Rydberg blockade on a 6×4 array, at detuning Δ = 3

24 atoms sit on a square grid of spacing 1:
  1  2  3  4
  5  6  7  8
  9 10 11 12
 13 14 15 16
 17 18 19 20
 21 22 23 24
A radius of 1.6 blockades 68 pairs. No such pair may be doubly excited. In units of half the Rabi frequency, H = −Σ σˣᵢ − Δk on the allowed configurations, where k counts excited atoms and Δ = 3. Bound the lowest energy E₀.

Bounds, including those on Hψ/ψ, ⟨k⟩ and the cliques' levels, are rounded outwards (lower ones down, upper ones up). Widths come from the printed bounds.

Keeping the blockade only inside the cliques {1,2,5,6}, {3,4,7,8}, {9,10,13,14}, {11,12,15,16}, {17,18,21,22}, {19,20,23,24} enlarges the space, which can only lower the energy. Each clique is then a superatom whose drive grows as √size, with lowest level −(3 + √(9 + 4×4))/2 = −4, so E₀ ≥ −6×4 = −24.

Off-diagonal elements are ≤ 0, so E₀ ≥ min Hψ/ψ for any ψ > 0 (Barta). The N(k) configurations with k excitations leave at most F(k) atoms free to be excited. Take ψ = 1ᵏ. Then Hψ/ψ (last column) is lowest for an excited set that leaves the most free:
k | N | such a set | its free atoms | F | −k − 3k − F ≥
0 | 1 | {} | {1…24} | 24 | −24
1 | 24 | {1} | {3,4,7…24} | 20 | −24
2 | 208 | {1,3} | {9…24} | 16 | −24
3 | 824 | {1,3,9} | {11,12,15…24} | 12 | −24
4 | 1566 | {1,3,9,11} | {17…24} | 8 | −24
5 | 1344 | {1,3,9,11,17} | {19,20,23,24} | 4 | −24
6 | 408 | {1,3,9,11,17,19} | {} | 0 | −24
So this ψ gives E₀ ≥ −24.00. From above, ψ = 1.5ᵏ weights the rows by N×2.25ᵏ ≈ 1, 54, 1053, 9386, 40,135, 77,502, 52,937. The unrounded weights give ⟨k⟩ ≥ 4.948, so E₀ ≤ −(3 + 2/1.5)⟨k⟩ ≤ −21.44.

Now let ψ be any function of k. Barta gives E₀ ≥ −24 if every ratio r(k) = ψ(k+1)/ψ(k) has F(k)r(k) ≤ 24 − 3k − k/r(k−1). Rounding each down:
  r(0) = 24/24 → 1
  r(1) = (24 − 3 − 1/1)/20 → 1
  r(2) = (24 − 6 − 2/1)/16 → 1
  r(3) = (24 − 9 − 3/1)/12 → 1
  r(4) = (24 − 12 − 4/1)/8 → 1
  r(5) = (24 − 15 − 5/1)/4 → 1
and finally 24 − 18 − 6/1 ≈ 0 ≥ 0. This is a tridiagonal eigenproblem with squared off-diagonals (k+1)F(k) = 24, 40, 48, 48, 40, 24. Rayleigh's upper bound replaces F(k) by its mean (k+1)N(k+1)/N(k), giving 24, 2²×208/24 ≈ 34.7, 3²×824/208 ≈ 35.7, 4²×1566/824 ≈ 30.4, 5²×1344/1566 ≈ 21.5, 6²×408/1344 ≈ 10.9.

Barta's and Rayleigh's bounds, each optimized separately, with parameters counted after symmetry and widths relative to the 4.2816 that driving provably gains below −18:
  ψ(k), from the two tridiagonal eigenvalues (6 parameters): [−24.0000, −21.4872], 59%
  a factor per excited atom (6 parameters): [−24.0000, −22.0926], 45%
  × a function of k (11 parameters): [−23.8572, −22.0983], 41%
  × a factor per free atom (16 parameters, 0.3 s): [−22.7594, −22.2613], 12%
  × pair factors at distance 2 in the blockade graph (35 parameters, 0.3 s): [−22.6303, −22.2671], 8.5%
  eigenvector (all 4375 configurations): [−22.2817, −22.2816]

Eigenvectors also give E₀ ≥ −21.0482 at Δ = 2.75 and −23.5413 at 3.25. By concavity in Δ, the ground state's ⟨k⟩ lies between 4(22.2816 − 21.0482) = 4.9336 and 4(23.5413 − 22.2816) = 5.0388.